Levels of a rounded cone, bounded by its classical partition function

In the continuum in three dimensions, H = −∇² + V(r) (ħ = 1, mass ½), with V(r) = 25√(1 + r²). Bound the lowest level E for ℓ = 0, 1, 2, 3, 4, 7 and 10, from integrals of the Boltzmann factor e^(−tV). Errors, in brackets, are relative to the kinetic energy.

Bounds are rounded outwards (lower ones down, upper ones up). Errors come from the printed numbers, unless stated otherwise.

Dividing out r^ℓ makes each of these levels a ground state in D = 3 + 2ℓ dimensions. There the classical partition function is Z = cJ/t^(D/2), with J = ∫r^(D−1) e^(−tV) dr and c = 2^(1−D)/Γ(D/2). Golden–Thompson gives e^(−tE) ≤ Z for every t (Symanzik's bound). One can instead bound the kinetic energy by the density's entropy (log-Sobolev), and then use Gibbs' variational principle. That raises the bound to E ≥ (D ln(e/2) − ln Z)/t, which is exact for an oscillator. For comparison, Hardy's inequality gives E ≥ min[V + 0.25(D − 2)²/r²]. From above, ψ = e^(−tV/2) has the energy ⟨V⟩ + 0.25t²⟨V′²⟩, where V′ = 25r/√(1 + r²). Integrals are enclosed in interval arithmetic, and errors are measured from the middle of a validated node count's interval.

For ℓ = 0, D = 3, c = 1/(2√π) and 34.8622 < E < 34.8623, with a kinetic energy near 4.63.
- Hardy's inequality gives the minimum of V + 0.25/r², at r ≈ 0.38, so E ≥ 28.47 (138%).
- Symanzik, at t = 0.43: J ≈ 9.008×10⁻⁷ and ln Z ≈ −13.920, so E ≥ 32.37 (54%).
- Log-Sobolev, at t = 0.325: J ≈ 0.000019909, so tE is at least about 0.9206 + 10.4040, and E ≥ 34.844 (0.39%). Numerically, Gibbs' step causes 78% of the unrounded error.
- The trial state, at t = 0.33: ⟨V⟩ ≈ 30.1569 and ⟨V′²⟩ ≈ 174.884, so E ≤ 34.919 (1.2%).

The log-Sobolev bound in the other sectors:
ℓ | c | t | J | ln Z | lower
1 | 1/(12√π) | 0.34 | 5.8915×10⁻⁶ | −12.4022 | 40.989 (0.45%)
2 | 1/(120√π) | 0.36 | 2.4108×10⁻⁶ | −14.7196 | 46.854 (0.49%)
3 | 1/(1680√π) | 0.37 | 1.9817×10⁻⁶ | −16.6563 | 52.481 (0.48%)
4 | 1/(30240√π) | 0.38 | 2.1355×10⁻⁶ | −18.6244 | 57.894 (0.49%)
7 | 1/(518918400√π) | 0.42 | 4.9375×10⁻⁶ | −25.4845 | 73.097 (0.46%)
10 | 1/(28158588057600√π) | 0.45 | 0.00005708 | −32.129 | 87.08 (0.42%)

The other two lower bounds, the trial state's upper bound, and the true level with its uncertified kinetic energy:
ℓ | Hardy | Symanzik | trial state | E between | ⟨T⟩
1 | 35.09 (80%) | 37.03 (54%) | 41.13 (1.5%) | 41.0221 and 41.0222 | 7.37
2 | 41.34 (56%) | 41.53 (54%) | 47.06 (1.6%) | 46.9025 and 46.9026 | 9.89
3 | 47.2 (44%) | 45.8 (55%) | 52.73 (1.6%) | 52.5401 and 52.5402 | 12.2
4 | 52.9 (35%) | 50.0 (55%) | 58.20 (1.6%) | 57.9647 and 57.9648 | 14.4
7 | 68.7 (22%) | 61.9 (55%) | 73.50 (1.5%) | 73.1901 and 73.1902 | 20.4
10 | 83.1 (16%) | 73.0 (55%) | 87.54 (1.4%) | 87.186 and 87.187 | 25.6

Hardy beats Symanzik for ℓ = 3, 4, 7 and 10, but never beats log-Sobolev here.